Freezing one spin at a time: a lower bound for a C₁₂H₁₀ hydrocarbon with one square and one pentagon in the Hubbard model

The molecule is C₁₂H₁₀, with the SMILES C=CC1=C(C=C)C2=CC(=C)C2=C1. Its 12 carbons, numbered in that order, have one π orbital each, and the 13 bonds are 1–2–3–4–5–6, 7–8–9–10, 11–12, 3–12, 4–7, 7–11 and 9–11. The Hamiltonian is H = −t Σ hᵢⱼ + U Σ nᵢ↑nᵢ↓, where hᵢⱼ = Σσ (c†ᵢσ cⱼσ + h.c.) hops along a bond. Here t = 1 and U = 6, so energies are in units of t.

We bound E₀, the lowest energy of this finite lattice model with 12 π electrons, from below using only 12×12 matrices.

Bounds are rounded outwards (lower ones down, upper ones up), unless marked “about”. Gaps and percentages come from the printed numbers.

The Hückel levels are −2.528, −1.804, −1.372, −0.884, −0.715, −0.306, 0.185, 0.788, 0.874, 1.315, 2.081 and 2.367, so 12 free electrons close a shell below a gap of 0.491. Minimizing the one-body part and the interaction separately gives about −15.22. From above, the best determinant found, with Sᶻ = 1, gives −3.865 and a Lanczos vector of spin 0 over 853,776 determinants gives E₀ ≤ −5.131, a correlation energy of 1.266.

Every multiplet has a state with six electrons of each spin. Write H = H↑ + H↓, where H↑ has the up spins' one-body terms and half of the interaction. The down electrons don't move in H↑ (a Falicov–Kimball model), so its minimum is found by freezing them on six atoms, raising those by 3, and filling the lowest six levels. H↓ has the same minimum. There are 924 patterns, and all were bounded in interval arithmetic in 0.06 s. These are the lowest eight and the highest two. A bond is cut if just one of its ends holds a frozen electron.

frozen on | equivalent patterns | bonds cut | moving electrons there | energy ≥
{1, 3, 5, 8, 10, 11} | 1 | 12 | 0.69 | −3.1342
{2, 4, 6, 8, 10, 11} | 1 | 12 | 0.69 | −3.1172
{2, 4, 6, 7, 9, 12} | 1 | 12 | 0.68 | −3.1097
{1, 3, 5, 7, 9, 12} | 1 | 12 | 0.67 | −3.0921
{2, 4, 6, 8, 10, 12} | 1 | 11 | 0.72 | −3.0385
{1, 3, 5, 7, 9, 11} | 1 | 11 | 0.71 | −3.0117
{2, 3, 5, 8, 10, 11} | 1 | 11 | 0.70 | −2.9863
{2, 4, 6, 8, 9, 12} | 1 | 11 | 0.70 | −2.9807
{3, 4, 5, 6, 7, 8} | 1 | 4 | 1.03 | −1.4274
{4, 5, 6, 8, 9, 10} | 1 | 4 | 0.74 | −1.4250

With {1, 3, 5, 8, 10, 11} frozen, the filled levels are −1.681, −0.810, −0.663, −0.281, −0.229 and 0.529, and the next is 3.030. No pattern cuts more than its 12 bonds. Before rounding, the filled levels add up to the table's first energy, so E₀ ≥ 2×(−3.1342) = −6.2684. That closes 89% of the distance from −15.22 to the upper bound and leaves 90% of the correlation energy.

Nothing yet makes the frozen and the moving electrons share one density, as the two spins do at Sᶻ = 0 in any multiplet. Adding Σ wᵢ(nᵢ↑ − nᵢ↓) to H↑ and subtracting it from H↓ leaves H unchanged, and keeps the halves mirror images. A moving electron now pays wᵢ and a frozen one −wᵢ. The table gives densities per spin and atom for the pattern above, each rounded on its own, and tuned values of w, with w₁ = 0.

atom | frozen | moving | trial state | w
1 | 1 | 0.07 | 0.50 | 0
2 | 0 | 0.88 | 0.50 | 0.04
3 | 1 | 0.16 | 0.50 | 0.03
4 | 0 | 0.87 | 0.50 | −0.06
5 | 1 | 0.13 | 0.50 | −0.1
6 | 0 | 0.93 | 0.50 | −0.05
7 | 0 | 0.88 | 0.50 | −0.12
8 | 1 | 0.10 | 0.50 | −0.15
9 | 0 | 0.86 | 0.50 | −0.05
10 | 1 | 0.07 | 0.50 | −0.08
11 | 1 | 0.15 | 0.50 | 0.01
12 | 0 | 0.89 | 0.50 | −0.04

lowest patterns now | bonds cut | filled levels' sum ≥ | Σw over the pattern | energy ≥
{2, 4, 6, 7, 9, 12} | 12 | −3.4017 | −0.28 | −3.1217
{1, 3, 5, 8, 10, 11} | 12 | −3.4110 | −0.29 | −3.1210
{1, 3, 5, 7, 9, 12} | 12 | −3.3918 | −0.28 | −3.1118
{1, 3, 5, 7, 9, 11} | 11 | −3.3397 | −0.23 | −3.1097
{1, 3, 4, 6, 9, 11} | 10 | −3.2218 | −0.12 | −3.1018
{2, 4, 6, 8, 10, 11} | 12 | −3.3881 | −0.29 | −3.0981

So E₀ ≥ 2×(−3.1217) = −6.2434, and the gap shrinks by 2%, to 88% of the correlation energy. For other U and electron numbers N the same steps give:

U | N | a lowest pattern at w = 0 | bonds cut | E₀ ≥ | with tuned w | E₀ ≤ (determinant)
−4 | 12 | {2, 4, 6, 7, 9, 12} | 12 | −31.974 | −31.926 | −29.574
0.5 | 12 | {1, 3, 5, 8, 9, 11} | 10 | −13.857 | −13.823 | −13.709
2 | 12 | {2, 4, 6, 8, 10, 12} | 11 | −10.679 | −10.607 | −9.268
4 | 12 | {1, 3, 5, 8, 10, 11} | 12 | −7.974 | −7.934 | −5.567
8 | 12 | {1, 3, 5, 8, 10, 11} | 12 | −5.114 | −5.110 | −2.942
16 | 12 | {1, 3, 5, 8, 10, 11} | 12 | −2.856 | −2.855 | −1.492
6 | 10 | {1, 2, 6, 8, 10} | 5 | −9.522 | −8.772 | −5.964
6 | 14 | {2, 3, 4, 5, 7, 9, 12} | 8 | 2.455 | 3.228 | 5.989